Is the CCSD density matrix that of any state? Vinylene carbonate (C₃H₂O₃) with C1–O1 at 1.4 Å, (10e, 10o)

The model geometry is planar C2v, with these bond lengths in Å: C1–O1 1.19; C1–O2, C1–O3 1.36; C2–O2, C3–O3 1.36; C2–C3 1.33; C2–H1, C3–H2 1.07. Angles: O3–C1–O2 108°, H1–C2–O2 118°. From there C1–O1 is set to 1.4 Å, the pieces moving rigidly. H is the Coulomb Hamiltonian of 10 electrons in the 10 natural orbitals of a ¹A₁ CASSCF/6-31G solution, with 17 inner orbitals (9 a₁, 1 a₂, 1 b₁, 6 b₂) kept full. This finite model is defined by its integrals in double precision, and its lower bounds say nothing about the continuum.

Orbitals (C2v labels; main atomic weights):
1 (a₁): σ(C1–O2, C1–O3); O2/O3 2p 56%, C1 2s 29%
2 (b₂): σ(C1–O2, C1–O3); O2/O3 2p 66%, C1 2p 28%
3 (a₁): σ(C1–O1); O1 2p 59%, C1 2p 26%
4 (b₁): π(C1–O1, C2–C3); O1 2p 39%, C2/C3 2p 35%
5 (b₁): mixed π; C2/C3 2p 57%, O1 2p 33%
6 (a₂): π*(C2–C3); C2/C3 2p 93%
7 (b₁): π*(C–O); C1 2p 57%, O1 2p 28%
8 (a₁): σ*(C1–O1); C1 2s 37%, O1 2p 34%
9 (a₁): σ*(C–O); C1 2p 38%, O2/O3 2p 29%
10 (b₂): σ*(C1–O2, C1–O3); C1 2p 54%, O2/O3 2p 23%, non-valence 10%

The determinant Φ with occupations |2222200000⟩ lies at −339.0884 hartree. E is H's lowest singlet eigenvalue, in millihartree (mEh) from there, and −E will be called the correlation energy. Which positivity conditions do the CCSD moments break, and does that take the CCSD energy below E?

Energy bounds are rounded outwards (lower ones down, upper ones up), and the Hartree–Fock, MP2, CCSD and CCSD(T) energies towards E. The bounds' gaps, and the percentages that follow, come from the printed numbers.

⟨H⟩ is linear in the one- and two-electron density matrices (the moments), so its minimum under conditions that every state obeys is a lower bound, here certified in interval arithmetic. The minimizing moments are called the optimum. With annihilators a, occupations n = a†a and their total N, ⟨B†B⟩ ≥ 0 for any linear combination B of monomials aa (D), a†a† (Q) or a†a (G). For aaa (T1) or a†aa (T2), the three-electron terms cancel in ⟨B†B + BB†⟩ ≥ 0. The moments are spin-invariant, and obey the sum rules ⟨X(N − 10)⟩ = ⟨XS_z⟩ = 0 for X = 1 or a†a.

Full CI (4,960 ¹A₁ functions) gives a state Ψ with the leading weights |2222200000⟩ 0.874, |2221120000⟩ 0.018, |2222020000⟩ 0.018, |2221102000⟩ 0.013, |2211201100⟩ 0.011, |2220202000⟩ 0.0096. Ψ proves E ≤ −177.572 and is numerically exact, so a lower bound's gap to that is its own slack. MP2, CCSD (iterated from the CISD amplitudes) and CCSD(T) are floating-point values for the same H, on the restricted Hartree–Fock solution that Φ relaxes to. Its HOMO–LUMO gap is 0.59 hartree. In mEh from Φ, it lies at −3.590, MP2 at −135.641, CCSD at −174.315 and CCSD(T) at −176.537.

The CCSD moments are symmetrized matrix elements between its left (Λ) and right states. They obey the sum rules and give its energy, but since the two states differ, squares need not be positive. Like the optima, they are uncertified. In this selection, n with no arrow counts both spins, and S is an orbital's spin.
rounded mean of | Ψ | CCSD | DQG+T1+T2 | DQG
n₁ | 1.981 | 1.981 | 1.981 | 1.972
n₂ | 1.976 | 1.976 | 1.975 | 1.971
n₃ | 1.954 | 1.957 | 1.952 | 1.948
n₄ | 1.918 | 1.923 | 1.918 | 1.910
n₅ | 1.905 | 1.911 | 1.904 | 1.896
n₆ | 0.089 | 0.088 | 0.090 | 0.093
n₇ | 0.088 | 0.079 | 0.089 | 0.101
n₈ | 0.047 | 0.045 | 0.049 | 0.055
n₉ | 0.023 | 0.023 | 0.024 | 0.029
n₁₀ | 0.018 | 0.017 | 0.018 | 0.026
a†₆↑a†₆↓a₅↓a₅↑ | −0.135 | −0.133 | −0.135 | −0.130
a†₇↑a†₇↓a₄↓a₄↑ | −0.101 | −0.096 | −0.100 | −0.110
a†₈↑a†₈↓a₃↓a₃↑ | −0.091 | −0.090 | −0.093 | −0.097
S₄·S₅ | −0.024 | −0.024 | −0.025 | −0.017
S₃·S₈ | −0.013 | −0.012 | −0.013 | −0.015

An eigenvalue is the least value of a condition's mean square over B with coefficients of norm 1. For the CCSD moments:
condition | eigenvalue | its operator B
D | −0.00020 | 0.75 a₈↓a₈↑ − 0.56 a₇↓a₇↑ − 0.21 a₉↓a₈↑ + 0.21 a₉↑a₈↓ + 0.10 a₆↓a₆↑ + …
Q | −0.00021 | 0.61 a†₃↑a†₃↓ − 0.60 a†₄↑a†₄↓ + 0.33 a†₄↑a†₅↓ − 0.33 a†₄↓a†₅↑ − 0.11 a†₅↑a†₅↓ + …
G | −0.00020 | 0.57 a†₃↑a₈↑ + 0.57 a†₃↓a₈↓ − 0.29 a†₄↑a₇↑ − 0.29 a†₄↓a₇↓ + 0.27 a†₅↑a₇↑ + …
T1 | above −10⁻⁵ | –
T2 | −0.00075 | 0.44 n₆↑a₅↑ + 0.42 n₆↓a₅↑ + 0.24 n₇↑a₅↑ + 0.22 n₆↓a₄↑ + 0.22 n₆↑a₄↑ + …

CCSD violates D, for example on orbitals 6 [π*(C2–C3)] and 7 [π*(C–O)]. For B = a₇↓a₆↑, B†B = n₆↑n₇↓ has the mean 0.00197 in Ψ, but −0.00005 in CCSD.

CCSD violates G, for example on orbitals 4 [π(C1–O1, C2–C3)], 5 [mixed π] and 6 [π*(C2–C3)]. Take B₁ = a†₅↑a₆↓ and B₂ = a†₄↑a₆↓.
rounded mean of | Ψ | CCSD
B₁†B₁ = (1−n₅↑)n₆↓ = n₆↓ − n₅↑n₆↓ | 0.029865 | 0.028308
B₂†B₂ = (1−n₄↑)n₆↓ = n₆↓ − n₄↑n₆↓ | 0.016015 | 0.014794
B₁†B₂ = −n₆↓a†₄↑a₅↑ | 0.019739 | 0.020512
In the last column the cross term's size exceeds the Cauchy–Schwarz limit √(0.028308×0.014794) = 0.020464. For B = 3B₁ − 4B₂, ⟨B†B⟩ = 9×0.028308 + 16×0.014794 − 24×0.020512 = −0.000812, against 0.051289 in Ψ.

The lower bounds L are:
conditions | L | gap over −E | seconds
DQ | −1662.975 | 837% | 0.3
DQG | −201.814 | 14% | 0.4
DQG+T1 | −185.438 | 4.4% | 1.0
DQG+T1+T2 | −178.625 | 0.59% | 11
Each comes with an identity ⟨H⟩ − L = a sum of squares, which holds for any moments that obey the sum rules. Split by condition, the certificates found give, in mEh:
certificate | moments | D | Q | G | T1 | T2 | rounding | ⟨H⟩ − L
DQ | Ψ | 696.710 | 788.692 | – | – | – | 0.001 | 1485.403
DQ | CCSD | 695.068 | 793.592 | – | – | – | 0.000 | 1488.660
DQG | Ψ | 2.671 | 3.361 | 18.210 | – | – | 0.000 | 24.242
DQG | CCSD | 2.757 | 3.423 | 21.319 | – | – | 0.000 | 27.499
DQG+T1 | Ψ | 0.423 | 0.236 | 3.169 | 4.037 | – | 0.001 | 7.866
DQG+T1 | CCSD | 0.265 | 0.217 | 6.474 | 4.168 | – | −0.001 | 11.123
DQG+T1+T2 | Ψ | 0.007 | 0.006 | 0.509 | 0.006 | 0.524 | 0.001 | 1.053
DQG+T1+T2 | CCSD | 0.049 | 0.013 | 1.749 | 0.005 | 2.495 | −0.001 | 4.310

CCSD is at least 3.257 mEh above E (about 1.8% of −E), although no state has its moments. CCSD(T) is at least 1.035 mEh above E (about 0.58% of −E). MP2 is at least 41.931 mEh above E (about 24% of −E).